Confining the equilibrium size of ¹A₁ in two electrons on four charges 1/2 (cis chain)

Two electrons move in the continuum around fixed point charges: X(1), X(2), X(3) and X(4) form a chain with bonds R, bond angles of 120° and a dihedral angle of 0°. In atomic units Ĥ = h₁ + h₂ + 1/r₁₂ + C/R, with h = −∇²/2 − (1/2)/r_X(1) − (1/2)/r_X(2) − (1/2)/r_X(3) − (1/2)/r_X(4). Here C/R is the centres' exact repulsion, so C is 3·(1/4)/1 + 2·(1/4)/1.732 + (1/4)/2 ≈ 1.164. The point group is C2v, with X(1) at (0, −1.00, 0.43)R, X(2) at (0, −0.50, −0.43)R, X(3) at (0, 0.50, −0.43)R and X(4) at (0, 1.00, 0.43)R. E(R) is the lowest level in ¹A₁ (totally symmetric). Where is its minimum, with the shape held fixed?

Bounds are rounded outwards (lower ones down, upper ones up), C is rounded down in the bound for small R, and each chord's constant term comes from its rounded slope. Gaps and percentages come from the printed numbers, and the gaps are rounded up.

At each size, h is replaced by certified lower bounds on its levels, and 1/r₁₂ by the smaller (Q r₁₂ Q)⁻¹ on a set Q of orbital pairs. That is Bazley's lower bound on E, and it also gives a ρ below the next level. A normalized ψ of K correlated Gaussians gives the upper bound λ, with residual r = (Ĥ − λ)ψ. For a shift c that makes Ĥ + c positive, (Ĥ − E)(Ĥ − ρ)/(Ĥ + c) ≥ 0. This weighted form of Temple's inequality puts E within the gap μ(ρ + c)/(ρ − λ) of λ, for a certified μ ≥ ⟨r|(Ĥ + c)⁻¹|r⟩, rounded up far enough to cover the rounding of λ. An uncertified scan with a small basis locates the well and guides the choice of sizes. At R = 1.61, where ρ = −0.297 and c = 1.788:

K | λ | weighted gap
8 | −0.5537 | 0.00651·1.491/0.2567 ≤ 0.0379
16 | −0.55623 | 0.00143·1.491/0.25923 ≤ 0.00823
32 | −0.55671 | 0.000314·1.491/0.25971 ≤ 0.00181
64 | −0.556819 | 4.20×10⁻⁵·1.491/0.259819 ≤ 0.000242
128 | −0.5568330 | 5.27×10⁻⁶·1.491/0.2598330 ≤ 0.0000303
256 | −0.55683463 | 6.84×10⁻⁷·1.491/0.25983463 ≤ 0.00000393

The well's lowest upper bound is U = −0.55683463, at R = 1.61. Other sizes, each with its own c, can do with fewer Gaussians where they lie well above that:

R | Bazley | ρ | K | λ | weighted gap | best lower bound L | seconds
0.6 | −0.1179 | 0.376 | 8 | −0.0927 | 0.00705·3.137/0.4687 ≤ 0.0472 | −0.1179 | 6.5
1.15 | −0.5363 | −0.192 | 32 | −0.52050 | 0.000261·1.867/0.32850 ≤ 0.00149 | −0.52199 | 7.1
1.48 | −0.5670 | −0.278 | 64 | −0.554851 | 4.10×10⁻⁵·1.586/0.276851 ≤ 0.000235 | −0.555086 | 10
1.58 | −0.5677 | −0.294 | 256 | −0.55673171 | 6.46×10⁻⁷·1.52/0.26273171 ≤ 0.00000374 | −0.55673545 | 79
1.603 | −0.5676 | −0.297 | 256 | −0.55682720 | 5.89×10⁻⁷·1.508/0.25982720 ≤ 0.00000342 | −0.55683062 | 76
1.61 | −0.5675 | −0.297 | 256 | −0.55683463 | 6.84×10⁻⁷·1.491/0.25983463 ≤ 0.00000393 | −0.55683856 | 76
1.621 | −0.5674 | −0.299 | 256 | −0.55682682 | 8.36×10⁻⁷·1.494/0.25782682 ≤ 0.00000485 | −0.55683167 | 58
1.642 | −0.5673 | −0.302 | 256 | −0.55674839 | 6.32×10⁻⁷·1.48/0.25474839 ≤ 0.00000368 | −0.55675207 | 76
1.74 | −0.5650 | −0.312 | 128 | −0.5554114 | 5.49×10⁻⁶·1.43/0.2434114 ≤ 0.0000323 | −0.5554437 | 26
2.2 | −0.5434 | −0.358 | 64 | −0.536716 | 5.04×10⁻⁵·1.204/0.178716 ≤ 0.000340 | −0.537056 | 14
4.5 | −0.4249 | −0.327 | 8 | −0.4190 | 0.00792·0.715/0.0920 ≤ 0.0616 | −0.4249 | 7.6
9.5 | −0.3208 | −0.298 | 8 | −0.3161 | 0.00617·0.72/0.0181 ≤ 0.2455 | −0.3208 | 7.7

Scaling lengths by R turns R²Ĥ into a kinetic energy plus R times a fixed potential, so R²E is concave and lies above its chords. Between sizes a and b, R²(E − U) is therefore at least its own chord less |U|(R − a)(b − R). Give each size with L > U the reach w = R√((L − U)/|U|), rounded down. By Cauchy–Schwarz, E stays above U between two sizes whose reaches add up to more than the step between them:

R | L − U | w | w + next w, against the step
0.6 | 0.43893463 | 0.532 | 0.819 > 0.55
1.15 | 0.03484463 | 0.287 | 0.3699 > 0.33
1.48 | 0.00174863 | 0.0829 | 0.1039 > 0.1
1.58 | 0.00009918 | 0.021 | 0.0253 > 0.023
1.603 | 0.00000401 | 0.0043 | —
1.61 | −0.00000393 | no reach | —
1.621 | 0.00000296 | 0.00373 | 0.02363 > 0.021
1.642 | 0.00008256 | 0.0199 | 0.1068 > 0.098
1.74 | 0.00139093 | 0.0869 | 0.5009 > 0.46
2.2 | 0.01977863 | 0.414 | 2.604 > 2.3
4.5 | 0.13193463 | 2.19 | 8.37 > 5
9.5 | 0.23603463 | 6.18 | —

For small R, uniting the centres and dropping the electrons' repulsion (1s², charge 2) gives E ≥ −4 + 1.1636/R, which is at least −0.13 up to R = 0.3. Its reach there is 0.262, and 0.794 > 0.3 joins it to R = 0.6. For large R, the lowest level of h is above −0.2690 at R = 9.5 and never falls on stretching (Lieb and Simon), so from there on E ≥ −0.5380 > U. Over all R, then, E is lowest between R = 1.603 and 1.621 (±0.56%). The chords there, rounded down to R²E ≥ 1.44179829 − 1.79203697R and 1.45059301 − 1.79749953R, keep E above −0.5568388 and −0.5568421, so that minimum is in [−0.5568421, −0.55683463]. The minimum is between 0.30683463 and 0.3068421 below separated centres with one 1s electron on a charge 1/2 and one 1s electron on another charge 1/2 (−1/8 − 1/8 = −0.25), a depth known to ±0.0012%. Other ways of breaking up, or of changing shape, may lie lower. Bazley's bounds alone first exceed U at R = 1.15 and 2.2, going outwards.